Cutting an 11-site piece of the triangular lattice into fragments: lower bounds in the Hubbard model

The sites, with one orbital each, lie on a triangular grid:

       1
 2   3   4   5   6   7
   8       9      10
        11

The 14 nearest-neighbour bonds are 2–3–4–5–6–7, 1–3, 1–4, 2–8, 3–8, 4–9, 5–9, 6–10, 7–10 and 9–11. The Hamiltonian is H = −t Σ hᵢⱼ + U Σ nᵢ↑nᵢ↓, where hᵢⱼ = Σσ (c†ᵢσ cⱼσ + h.c.) hops along a bond. Here t = 1 and U = 8, so energies are in units of t.

We bound E₀, the lowest energy of this finite lattice model with 10 electrons, using interacting pieces of at most five sites.

Bounds are rounded outwards (lower ones down, upper ones up). Gaps and percentages come from the printed numbers.

From above, the best determinant found, which breaks spin symmetry with |n↑ − n↓| up to 0.97, gives −4.517 and a Lanczos vector of spin 0 over 213,444 determinants gives E₀ ≤ −6.458, with a hopping energy of −9.55. For a lower bound, put xᵢ = nᵢ − 1 and qᵢ = xᵢ²/2. Since Σxᵢ = −1, the on-site terms equal 8Σqᵢ − 4, and any multiple μ(Σxᵢ + 1) can be subtracted. If H is cut into pieces, E₀ is at least the sum of their lowest eigenvalues, each taken over all electron numbers N and spins S (Anderson's bound).

Start with the bonds. Each term is shared equally among those of the 14 pieces that contain it. Here μ = −3.6, which leaves a constant of −0.4. Like pieces share a row.

piece | how many | N, S | energy ≥
−h₁₃ + 4q₁ + 2q₃ + 1.8x₁ + 0.9x₃ | 4 | 2, 0 | −1.042
−h₂₈ + 4(q₂ + q₈) + 1.8(x₂ + x₈) | 2 | 2, 0 | −0.829
−h₃₄ + 2(q₃ + q₄) + 0.9(x₃ + x₄) | 1 | 2, 0 | −1.237
−h₄₅ + 2q₄ + (8/3)q₅ + 0.9x₄ + 1.2x₅ | 2 | 2, 0 | −1.156
−h₅₆ + (8/3)(q₅ + q₆) + 1.2(x₅ + x₆) | 2 | 2, 0 | −1.071
−h₆₇ + (8/3)q₆ + 4q₇ + 1.2x₆ + 1.8x₇ | 2 | 2, 0 | −0.953
−h₉,₁₁ + (8/3)q₉ + 8q₁₁ + 1.2x₉ + 3.6x₁₁ | 1 | 2, 0 | −0.775

So E₀ ≥ −0.4 − 4×1.042 − 2×0.829 − 1.237 − 2×1.156 − 2×1.071 − 2×0.953 − 0.775 = −14.598. The pieces' ground states disagree: ⟨q₉⟩ is 0.074 in {9, 11} but 0.126 in {4, 9} (the symmetry-averaged trial state has 0.075). Moving a little of a term to the piece where it contributes the higher energy raises the sum.

The next table tunes the shares, then adds a free-electron piece that spans the whole graph (its minimum is −Σ|one-electron levels|), and then lets overlapping pieces trade terms Sᵢ·Sⱼ, xᵢxⱼ and longer hops that cancel in the sum. Each entry has its own tuned μ. A piece that lies inside a larger one is dropped.

pieces | how many | sites in each | equal | tuned | free piece | trades | gap/hopping energy | seconds
bonds | 14 | 2 | −14.543 | −14.365 | −11.663 | −11.663 | 55% | 0.8
stars (a site and its neighbours) | 5 | 4–5 | −7.808 | −6.889 | −6.889 | −6.813 | 3.7% | 1.6
connected triples | 18 | 3 | −10.784 | −7.828 | −7.828 | −7.787 | 14% | 2.1
connected sets of four | 24 | 4 | −10.420 | −7.010 | −7.010 | −6.954 | 5.2% | 12

For the stars, the three steps remove 68%, 0% and 6% of the equal shares' gap.

Here is a whole certificate on the stars, with the shares from the column “tuned” rounded. Here μ = −1.53, which leaves a constant of −2.47. A piece's slack is its mean in the trial state less its bound.

piece | copies | N, S | energy ≥ | slack
−0.68h₁₃ − 0.32h₁₄ − (h₂₃ + h₂₈ + h₃₈) − 0.46h₃₄ + 4.08q₁ + 8(q₂ + q₈) + 6.61q₃ + 1.66q₄ + 0.76x₁ + 1.53(x₂ + x₈) + 1.35x₃ + 0.1x₄ | 1 | 4, 0 | −1.249 | 0.035
−0.32h₁₃ − 0.68h₁₄ − 0.54h₃₄ − 0.34h₄₅ − 0.29h₄₉ − 0.02h₅₉ + 3.92q₁ + 1.39q₃ + 4.67q₄ + 0.6q₅ + 0.55q₉ + 0.77x₁ + 0.18x₃ + 1.05x₄ + 0.01x₅ | 1 | 4, 0 | −0.753 | 0.091
−0.42h₄₅ − 0.18h₄₉ − 0.56h₅₆ − 0.43h₅₉ + 0.77q₄ + 4.71q₅ + 1.84q₆ + 1.29q₉ + 0.18(x₄ + x₉) + 0.75x₅ + 0.4x₆ | 1 | 4, 1 | −0.599 | 0.135
−0.24h₄₅ − 0.53h₄₉ − 0.55h₅₉ − h₉,₁₁ + 0.9q₄ + 1.36q₅ + 6.16q₉ + 8q₁₁ + 0.2x₄ + 0.12x₅ + 1.35x₉ + 1.53x₁₁ | 1 | 4, 0 | −0.836 | 0.096
−0.44h₅₆ − (h₆₇ + h₆,₁₀ + h₇,₁₀) + 1.33q₅ + 6.16q₆ + 8(q₇ + q₁₀) + 0.65x₅ + 1.13x₆ + 1.53(x₇ + x₁₀) | 1 | 3, 1/2 | −0.989 | 0.081

So E₀ ≥ −2.47 − 1.249 − 0.753 − 0.599 − 0.836 − 0.989 = −6.896. The slacks add up to 0.438, which is this certificate's gap, and 31% of that lies in the piece on {4, 5, 6, 9}. The best entry in the table of all the cuts gives −6.813 ≤ E₀ ≤ −6.458.